Band bottom of a rhombohedral array of quantum dots with space group R3̄m

A particle in the infinite continuum has H = −∇²/(4π²) + V. The cell is spanned by two unit vectors 120° apart and a perpendicular one of length 2, with extra translations (2/3, 1/3, 1/3) and (1/3, 2/3, 2/3). With centres in fractional coordinates, V = −0.8 in a ball of radius 0.3 centred at (0, 0, 1/2); and V = 0 elsewhere. Bound its least energy E₀.

Bounds are rounded outwards (lower ones down, upper ones up), and each term in a sum's upper bound is rounded up. Percentage widths come from the printed numbers.

The balls fill f = 3×(4π/3)×0.3³/(2×√3/2) ≈ 0.19589 of the cell. So ⟨V⟩ ≈ −0.156712, its variance is σ² ≈ 0.1008, and −0.8 ≤ E₀ ≤ −0.1567. Wave vectors are listed in the reciprocal basis, so exp(2πi G·r) is periodic for integers G = (h, j, l) with j + l − h divisible by 3, and |G|² = (4/3)[h² + hj + j² + 0.1875l²]. The ground state is periodic, and every wave but the constant has kinetic energy t = |G|² ≥ 19/12. Temple's bound is ⟨V⟩ − σ²/(19/12 − 0.8 − ⟨V⟩) ≥ −0.264. Capping all those t at 19/12 lowers H to 19/12 + V minus 19/12 times the projector on the constant. So E is a lower bound if 19/12 + V − E is positive, with harmonic mean at least 19/12. At E = −0.242 that mean is 1/(0.19589/(19/12 − 0.558) + 0.80411/(19/12 + 0.242)) ≈ 1.58334.

The Fourier coefficients are V(G) = V f F S, where F = 3(sin x − x cos x)/x³ at x = 2π|G| × radius, and S is the mean of exp(−2πi G·r) over the centres. Let w sum |V(G)|² over a set of equivalent G, so that by Parseval the w total σ². Off the constant, H ≥ t − 0.8, so by the Schur complement any E below 47/60 with Σ w/(t − 0.8 − E) ≤ ⟨V⟩ − E is a lower bound. Try E = −0.221, with F and w calculated from unrounded values:

G | count | t | x | F | S | w | w/(t − 0.579) ≤
(1, 0, 1) | 6 | 19/12 | 2.37 | 0.539 | −1 | 0.04287 | 0.04269
(0, 0, 3) | 2 | 2.25 | 2.83 | 0.398 | −1 | 0.007777 | 0.00466
(0, 1, 2) | 6 | 7/3 | 2.88 | 0.382 | 1 | 0.02151 | 0.01227
(1, 1, 0) | 6 | 4 | 3.77 | 0.138 | 1 | 0.00280 | 0.00082
(1, 0, 4) | 6 | 16/3 | 4.35 | 0.022 | 1 | 6.89×10⁻⁵ | 0.00002
(0, 2, 1) | 6 | 67/12 | 4.45 | 0.006 | −1 | 4.99×10⁻⁶ | 0.00001
(1, 1, 3) | 12 | 6.25 | 4.71 | −0.029 | −1 | 0.000242 | 0.00005
(2, 0, 2) | 6 | 19/3 | 4.74 | −0.032 | 1 | 0.000153 | 0.00003

The remaining 0.0254, or 25% of σ², has t ≥ 91/12 and adds at most 0.00363. The total, 0.06418, is under ⟨V⟩ − E ≥ 0.06428, so E₀ ≥ −0.221, which beats −0.242.

In real space, cut out a ball of radius 0.44 around each dot, with a free (Neumann) wall, which can only lower the energy. These don't overlap, and H ≥ 0 between them. At E = −0.2969 the radial solution sin(qr)/r has q ≈ 4.457, no node, and u′/u ≈ −2.272 at r = 0.3. The outer solution, with decay rate 3.424 and no slope at the wall, has the lower value −2.273 there. Joined, they make a positive u with Hu ≥ Eu, so E₀ ≥ −0.2969, which is no better than −0.221.

Now keep all waves below t = Λ, and write [g] for a function's matrix in them. Schur's bound subtracts ([V²] − [V]²)/(Λ − 0.8 − E) from [V]. Capping the kinetic energy at Λ replaces [V] by [1/(Λ + V − E)]⁻¹ − Λ + E, since a positive g is at least [1/g]⁻¹. Either way, E is a lower bound if t plus that matrix has no eigenvalue below E.

waves | Λ | Ritz (upper) | Schur | capped | width/(⟨V⟩ − E₀) | time
1 | 19/12 | −0.156 | −0.254 | −0.242 | 166% | 4 ms
15 | 4 | −0.205 | −0.217 | −0.216 | 21% | 5 ms
51 | 91/12 | −0.2070 | −0.2115 | −0.2113 | 8.3% | 7 ms
155 | 16 | −0.2081 | −0.2094 | −0.2094 | 2.5% | 32 ms
391 | 30.25 | −0.20837 | −0.20885 | −0.20884 | 0.91% | 0.2 s
999 | 667/12 | −0.20845 | −0.20865 | −0.20865 | 0.39% | 2.5 s

So −0.20865 ≤ E₀ ≤ −0.20845. The table's percentages take ⟨V⟩ − E₀ as 0.051738. From 155 waves on, the width falls about as Λ^−1.5. The Ritz state has kinetic energy 0.062, and 34% of its weight in the balls, which fill 20%.

Second-order perturbation theory has Σw/t ≈ 0.02708 + 0.00346 + 0.00922 + 0.00070 + 0.00001 + 9×10⁻⁷ + 0.00004 + 0.00002, plus at most 0.00335. Its energy, in [−0.2006, −0.1972], is provably too high.

At other strengths:

V scaled by | ⟨V⟩ | capped, one wave | E₀ from 391 waves
−1 | 0.1567 | 0.1091 | [0.12264, 0.12294]
0.25 | −0.0392 | −0.0435 | [−0.04196, −0.04192]
1 | −0.1567 | −0.2420 | [−0.20884, −0.20837]
4 | −0.6268 | −2.0913 | [−1.6851, −1.6778]